Ground-state bootstrap of a pair of quartic oscillators

On the whole of ℝ², with ħ = 1, H = ½(p_x² + p_y²) + V and
  V = 0.5(x² + y²) + 0.25(x⁴ + y⁴) + 2(x² − y²)².
Bound the ground energy E₀ on both sides.

Bounds, including derived ones, are rounded outwards (lower ones down, upper ones up). Widths, growth factors and percentages come from the printed numbers, and keep two significant digits.

Expanded, V = 2.25x⁴ − 4x²y² + 2.25y⁴ + 0.5x² + 0.5y². The ground state is invariant under y → −y, x → −x and (x, y) → (y, x). The partial derivatives of V are
  V_x = 9x³ − 8xy² + x
  V_y = −8x²y + 9y³ + y
Stationarity, ⟨[H, O]⟩ = 0, gives
  O = xp_x: ⟨p_x²⟩ = 9⟨x⁴⟩ − 8⟨x²y²⟩ + ⟨x²⟩
So E₀ = ⟨ε⟩, with ε = 6.75x⁴ − 12x²y² + 6.75y⁴ + x² + y².

Every state has ⟨O†O⟩ ≥ 0, and the ground state also has ⟨O†[H, O]⟩ ≥ 0, as O cannot lower its energy. For O = ∂_x + W, with a polynomial W, these are ⟨P⟩ ≥ 0 and ⟨N⟩ ≥ 0, where
  P = xV_x + W² − W_x, N = ½V_xx − 2WV_x + 0.5|∇W|², and likewise in the other variables.

From below:
  O = ∂_x + 1.2x: P₁ = 9x⁴ − 8x²y² + 2.44x² − 1.2
  O = ∂_y + 1.2y: P₂ = −8x²y² + 9y⁴ + 2.44y² − 1.2
  ε − 0.5P₁ − 0.5P₂ = 2.25x⁴ − 4x²y² + 2.25y⁴ − 0.22x² − 0.22y² + 1.2
This equals 1.08 + vᵀGv, where the positive pivots of G's Gaussian elimination show that it is a sum of squares:
  v = (y², x², 1), G = [2.25, −2, −0.11; −2, 2.25, −0.11; −0.11, −0.11, 0.12], pivots ≈ 2.3, 0.47, 0.023
Hence E₀ ≥ 1.08.

From above:
  O = ∂_x + 4.7x: N₃ = −84.6x⁴ + 75.2x²y² + 4.1x² − 4y² + 11.545
  O = ∂_y + 4.7y: N₄ = 75.2x²y² − 84.6y⁴ − 4x² + 4.1y² + 11.545
  −ε − 0.13N₃ − 0.13N₄ = 4.248x⁴ − 7.552x²y² + 4.248y⁴ − 1.013x² − 1.013y² − 3.0017
This equals −4.2 + vᵀGv:
  v = (y², x², 1), G = [4.248, −3.776, −0.5065; −3.776, 4.248, −0.5065; −0.5065, −0.5065, 1.1983], pivots ≈ 4.2, 0.89, 0.11
Hence E₀ ≤ 4.2.

From below:
  O = ∂_x + 1.53x + 1.13x³ − 1.07xy²: P₅ = 1.2769x⁶ − 2.4182x⁴y² + 1.1449x²y⁴ + 12.4578x⁴ − 11.2742x²y² − 0.0491x² + 1.07y² − 1.53
  O = ∂_x + 1.42x + 1.19x³ − 0.871xy²: N₆ = −21.42x⁶ + 34.718x⁴y² − 13.936x²y⁴ − 21.56755x⁴ + 22.869812x²y² + 0.3793205y⁴ + 15.7294x² − 5.23682y² + 1.5082
  O = ∂_y + 1.53y − 1.07x²y + 1.13y³: P₇ = 1.1449x⁴y² − 2.4182x²y⁴ + 1.2769y⁶ − 11.2742x²y² + 12.4578y⁴ + 1.07x² − 0.0491y² − 1.53
  O = ∂_y + 1.42y − 0.871x²y + 1.19y³: N₈ = −13.936x⁴y² + 34.718x²y⁴ − 21.42y⁶ + 0.3793205x⁴ + 22.869812x²y² − 21.56755y⁴ − 5.23682x² + 15.7294y² + 1.5082
  ε − 0.603P₅ − 0.036N₆ − 0.603P₇ − 0.036N₈ = 0.0011493x⁶ + 0.0196479x⁴y² + 0.0196479x²y⁴ + 0.0011493y⁶ + 0.000722862x⁴ − 0.049941264x²y² + 0.000722862y⁴ + 0.00666442x² + 0.00666442y² + 1.7365896
This equals 1.735 + Σ vᵀGv:
  v = (x², 1), G = [0.001862862, −0.00107779; −0.00107779, 0.0015896], pivots ≈ 0.0019, 9.7×10⁻⁴
  v = (xy², x³, x), G = [0.0231079, −0.00022605, −0.013770632; −0.00022605, 0.0011493, −0.00057; −0.013770632, −0.00057, 0.00882], pivots ≈ 0.023, 0.0011, 1.8×10⁻⁴
  v = (y³, x²y, y), G = [0.0011493, −0.00173, 0.000361431; −0.00173, 0.0201, −0.0112; 0.000361431, −0.0112, 0.00666442], pivots ≈ 0.0011, 0.017, 6.1×10⁻⁵
Hence E₀ ≥ 1.735.

Give weight 1 to x and y and weight 2 to each momentum. Both conditions, for all O up to a total weight, and stationarity, for products of two such O, form a semidefinite program in the moments. Its least and greatest ⟨H⟩ bound E₀, and its duals are checked exactly. The width between the bounds is relative to the zero-point energy, E₀ − min V ≈ 1.76.

constraints | free moments | lower | upper | width | seconds
⟨V⟩ with position moments only | 3 | 0 | none | — | 0.01
weight 2, without ⟨O†[H, O]⟩ ≥ 0 | 3 | 1.10 | none | — | 0.02
weight 2 (8 operators) | 3 | 1.10 | 4.09 | 1.7 | 0.03
weight 3 (16 operators) | 6 | 1.7469 | 1.850 | 0.059 | 0.05
weight 4 (30 operators) | 10 | 1.75556 | 1.7583 | 0.0016 | 0.07
weight 5 (50 operators) | 15 | 1.75572666 | 1.7557340 | 4.2×10⁻⁶ | 0.2
weight 6 (80 operators) | 21 | 1.75572732 | 1.75572745 | 7.4×10⁻⁸ | 0.3

Trial states give E₀ ≤ 1.773 (Hartree product) and E₀ ≤ 1.75572734 (44 oscillator states a variable). The bootstrap's upper bound passes the first at weight 4.

With constraints left out at weight 4, each bound's distance from the opposite end of the best interval, [1.75572732, 1.75572734], grows by the factor in brackets:

restriction | lower | upper
no product of two momenta | 1.7547 (×6.1) | 1.7584 (×1.0)
no O above weight 2 mixes variables | 1.739 (×100) | 1.845 (×35)
⟨O†O⟩ only without momenta | 1.31 (×2700) | 2.01 (×99)
⟨O†[H, O]⟩ ≥ 0 only to weight 3, stationarity kept | 1.7469 (×53) | 1.850 (×37)
⟨O†O⟩ only to weight 3 | 1.7483 (×44) | 1.794 (×15)

The same constraints bound other means. The further columns are uncertified.

mean of | certified at weight 4 | a loose optimum at weight 2, without ⟨O†[H, O]⟩ ≥ 0 | Hartree product state
x² | [0.2388, 0.2405] | 0.42 | 0.23
x²y² | [0.06722, 0.06794] | 0.18 | 0.055
x⁴ | [0.15454, 0.15490] | 0.18 | 0.15
p_x² | [1.0902, 1.0924] | 0.60 | 1.10

O = x − 0.11x³ + 0.17xy² has zero mean, ⟨O[H, O]⟩ ≤ 0.4726 and ⟨O²⟩ ≥ 0.2291, so E₁ − E₀ ≤ 2.063 (diagonalization gives 2.046). The variance of x is at least 0.238, so the dipole sum rule makes its polarizability at least 4 × 0.238² ≥ 0.226. A Gaussian with variances 0.22 and 0.22 gives E₀ ≤ 1.8162, above the best upper bound by 3.4% of the zero-point energy.